Partition function of an Ising ferromagnet on a random cubic graph

Spins σ = ±1 on sites a to l have H = −ΣJσσ′ over 18 bonds.
J = 1: ah, ai, bk, ch, ck, dk, dl, fi, il
J = 2: be, ce, hj
J = 3: ag, bj, df, ef, gj, gl
Bound ln Z at kT = 3.

Bounds are rounded outwards (lower ones down, upper ones up), and the gaps between them come from the printed numbers.

As a trial state, keep only the tree ag, be, bj, ce, ck, df, ef, gj, gl, hj, il. Correlations multiply along it, with t₁ = tanh(1/3) = 0.3215, t₂ = tanh(2/3) = 0.5828 and t₃ = tanh(1) = 0.7616, so the other bonds' J⟨σσ⟩ are: ah via gj, t₂t₃²; ai via gl, t₁t₃²; bk via ec, t₁t₂²; ch via ebj, t₂³t₃; dk via fec, t₁t₂t₃²; dl via febjg, t₂t₃⁵; fi via ebjgl, t₁t₂t₃⁴. Gibbs–Bogoliubov adds (t₁t₂² + t₁t₃² + t₂t₃² + t₁t₂t₃² + t₂³t₃ + t₁t₂t₃⁴ + t₂t₃⁵)/T to 12 ln 2 + 6 ln cosh(1) + 3 ln cosh(2/3) + 2 ln cosh(1/3), so ln Z ≥ 12.020. Retuning the tree's correlations gives 12.335, with il moving most, to 0.67.

If a random tree contains each bond with probability ρ, then H is the mean of tree models with couplings J/ρ, and convexity bounds ln Z from above. With the two trees
ag, ai, bj, bk, ch, df, dk, dl, ef, fi, hj
ag, ah, be, bj, ce, ck, df, ef, gj, gl, il
equally likely, ln Z ≤ 12 ln 2 + 4 ln cosh(1) + (9/2) ln cosh(2/3) + (3/2) ln cosh(4/3) + ln cosh(2) ≤ 13.373. Weighting all spanning trees by Π|J| makes ρ = |J| times the effective resistance: it runs from about 0.46 on ah to about 0.77 on df. The unrounded values give 13.299.

Any n sites can hold Σρ ≤ n − 1, and within that limit the best ρ evens out |J|/ρ. The densest part is the whole graph, with Σ|J| = 33 for eleven tree bonds. So ln Z ≤ 12 ln 2 + 11 ln cosh(1) ≤ 13.090, whatever the signs.

Splitting Z by the relative signs of some spins merges them into one, which feels the sum of their fields. Each line bounds one branch's ln Z with its own best ρ, after any constant ΣJσσ′/T among the merged spins.
a = j: field 3b + 6g + 3h + i; 11 ln 2 + ln cosh(2) + 9 ln cosh(1) ≤ 12.854
a = −j: field −3b − h + i; 11 ln 2 + 4 ln cosh(1) + 3 ln cosh(7/9) + 3 ln cosh(2/3) ≤ 10.811
a = j = l: field 3b + d + 9g + 3h + 2i; 10 ln 2 + ln cosh(3) + 8 ln cosh(1) ≤ 12.7111
a = j = −l: field 3b − d + 3g + 3h; 10 ln 2 + 8 ln cosh(1) + ln cosh(1/3) ≤ 10.4563
a = −j = l: field −3b + d + 3g − h + 2i; 10 ln 2 + 6 ln cosh(1) + 2 ln cosh(5/6) + ln cosh(2/3) ≤ 10.3681
a = −j = −l: field −3b − d − 3g − h; 10 ln 2 + 5 ln cosh(1) + 2 ln cosh(5/6) + ln cosh(2/3) + ln cosh(1/3) ≤ 9.9889
a = j = l = k: field 4b + c + 2d + 9g + 3h + 2i; 9 ln 2 + ln cosh(3) + ln cosh(4/3) + 5 ln cosh(17/15) + ln cosh(1) ≤ 12.3829
a = j = l = −k: field 2b − c + 9g + 3h + 2i; 9 ln 2 + ln cosh(3) + 3 ln cosh(1) + 4 ln cosh(11/12) ≤ 11.3364
a = j = −l = k: field 4b + c + 3g + 3h; 9 ln 2 + ln cosh(4/3) + 6 ln cosh(1) + ln cosh(1/3) ≤ 9.6030
a = j = −l = −k: field 2b − c − 2d + 3g + 3h; 9 ln 2 + 6 ln cosh(19/18) + ln cosh(1) + ln cosh(1/3) ≤ 9.5870
a = −j = l = k: field −2b + c + 2d + 3g − h + 2i; 9 ln 2 + 7 ln cosh(1) + ln cosh(2/3) ≤ 9.4823
a = −j = l = −k: field −4b − c + 3g − h + 2i; 9 ln 2 + ln cosh(4/3) + 3 ln cosh(1) + 3 ln cosh(8/9) + ln cosh(2/3) ≤ 9.5103
a = −j = −l = k: field −2b + c − 3g − h; 9 ln 2 + 3 ln cosh(1) + 3 ln cosh(7/9) + ln cosh(2/3) + ln cosh(1/3) ≤ 8.6302
a = −j = −l = −k: field −4b − c − 2d − 3g − h; 9 ln 2 + ln cosh(4/3) + 3 ln cosh(10/9) + 2 ln cosh(1) + ln cosh(2/3) + ln cosh(1/3) ≤ 9.6379
The table sums Z over these branches and those of further splits, giving each its own retuned tree for the lower bound. The spins are picked greedily for the upper bound, in an untimed search. Gaps are relative to ln Z − 12 ln 2, which by enumeration is 4.237.
spins merged | ln Z ≥ | ln Z ≤ | gap | time
aj | 12.401 | 12.976 | 14% | 0.1 s
ajl | 12.423 | 12.948 | 12% | 0.2 s
ajlk | 12.472 | 12.898 | 10% | 0.3 s
ajlkh | 12.481 | 12.774 | 6.9% | 0.5 s
ajlkhe | 12.536 | 12.721 | 4.4% | 0.6 s
ajlkhef | 12.554 | 12.555 | 0.024% | 0.2 s

Of four rings of 4 bonds, none is frustrated; of four rings of 5 bonds, none is frustrated. Enumeration gives the levels −33 (×2), −27 (×4), −25 (×4), −23 (×8), … and ln Z = 12.555. Bethe's choice ρ = 1 gives 12.034, which the bounds already show to be too low. At other temperatures, without branching, ln Z is bounded as follows.
T | tree ≥ | exact | reweighted ≤
12 | 8.55 | 8.58 | 8.66
6 | 9.25 | 9.36 | 9.64
3/2 | 22.74 | 22.75 | 22.90
3/4 | 44.69 | 44.69 | 44.70